A particle in a wavy disc with the harmonics 1, 2 and 4

A hard wall follows (1.5ρ cos t, ρ sin t), with ρ = 1 + 0.2 cos t − 0.15 cos 2t − 0.05 cos 4t. Bound the lowest eigenvalue λ of the continuum −∇² inside.

Bounds, including those on the sums u and v, are rounded outwards (lower ones down, upper ones up). Percentages come from the printed bounds.

The area is 1.54875π, so Faber–Krahn gives λ ≥ 3.734. In polar coordinates, these two sums solve −∇²ψ = k²ψ exactly, for k = 1.91 and 2.01:

u = J₀(1.91r) + 0.4 J₁(1.91r) cos θ + 0.33 J₂(1.91r) cos 2θ + 0.18 J₃(1.91r) cos 3θ − 0.83 J₄(1.91r) cos 4θ
v = J₀(2.01r) + 0.58 J₁(2.01r) cos θ + 0.17 J₂(2.01r) cos 2θ + 0.35 J₃(2.01r) cos 3θ − 0.95 J₄(2.01r) cos 4θ

Along the part of the wall that symmetry doesn't repeat, with each term rounded to three decimals and left out if that gives zero:

t | r, θ | u on the wall | v on the wall
0° | 1.500, 0.0° | −0.211 + 0.155 + 0.159 + 0.051 − 0.095 = 0.059 | −0.265 + 0.193 + 0.083 + 0.109 − 0.127 = −0.007
15° | 1.528, 10.1° | −0.231 + 0.145 + 0.150 + 0.046 − 0.077 = 0.033 | −0.283 + 0.178 + 0.078 + 0.097 − 0.102 = −0.032
30° | 1.563, 21.1° | −0.255 + 0.128 + 0.119 + 0.025 − 0.011 = 0.006 | −0.305 + 0.154 + 0.061 + 0.053 − 0.015 = −0.052
45° | 1.519, 33.7° | −0.225 + 0.125 + 0.061 − 0.010 + 0.070 = 0.021 | −0.277 + 0.154 + 0.032 − 0.021 + 0.093 = −0.019
60° | 1.375, 49.1° | −0.109 + 0.121 − 0.022 − 0.036 + 0.069 = 0.023 | −0.170 + 0.160 − 0.012 − 0.078 + 0.093 = −0.007
75° | 1.204, 68.1° | 0.056 + 0.081 − 0.099 − 0.030 − 0.002 = 0.006 | −0.008 + 0.112 − 0.053 − 0.064 − 0.003 = −0.016
90° | 1.100, 90.0° | 0.166 − 0.124 − 0.034 = 0.008 | 0.104 − 0.068 − 0.046 = −0.010
105° | 1.096, 111.9° | 0.170 − 0.085 − 0.089 + 0.024 − 0.001 = 0.019 | 0.108 − 0.120 − 0.049 + 0.052 − 0.002 = −0.011
120° | 1.146, 130.9° | 0.117 − 0.146 − 0.019 + 0.024 + 0.037 = 0.013 | 0.054 − 0.205 − 0.010 + 0.053 + 0.051 = −0.057
135° | 1.158, 146.3° | 0.104 − 0.184 + 0.050 + 0.006 + 0.028 = 0.004 | 0.040 − 0.258 + 0.027 + 0.012 + 0.039 = −0.140
150° | 1.081, 158.9° | 0.186 − 0.213 + 0.090 − 0.011 − 0.003 = 0.049 | 0.125 − 0.303 + 0.049 − 0.025 − 0.004 = −0.158
165° | 0.959, 169.9° | 0.321 − 0.229 + 0.097 − 0.016 − 0.016 = 0.157 | 0.265 − 0.331 + 0.054 − 0.036 − 0.022 = −0.070
180° | 0.900, 180.0° | 0.387 − 0.232 + 0.095 − 0.016 − 0.016 = 0.218 | 0.335 − 0.337 + 0.052 − 0.035 − 0.022 = −0.007

A fine grid with a bound on the second derivative proves u ≥ 0.0033 and v ≤ −0.0052 on the whole wall. As v(0) = 1, a nodal domain of v lies inside, so λ ≤ 2.01² = 4.0401. If u were negative somewhere inside, that nodal domain would have the level 1.91², and so by Faber–Krahn an area of at least 1.585π. The area 1.54875π is too small. So u is positive, and by Barta λ ≥ 1.91² = 3.6481, which falls short of the first bound. Linear programs for the coefficients, which must leave a margin for the gaps in the grid, give:

highest order | lower | upper | gap/upper | time
0 | 2.36 | 7.15 | 67% | 0.1 s
1 | 3.09 | 4.80 | 36% | 0.2 s
2 | 3.44 | 4.32 | 20% | 0.3 s
4 | 3.67 | 4.01 | 8.5% | 0.3 s
7 | 3.74 | 3.94 | 5.1% | 0.5 s
11 | 3.794 | 3.892 | 2.5% | 0.7 s
17 | 3.814 | 3.874 | 1.5% | 1.0 s

The best lower bound, 3.814, beats Faber–Krahn by 2.1%.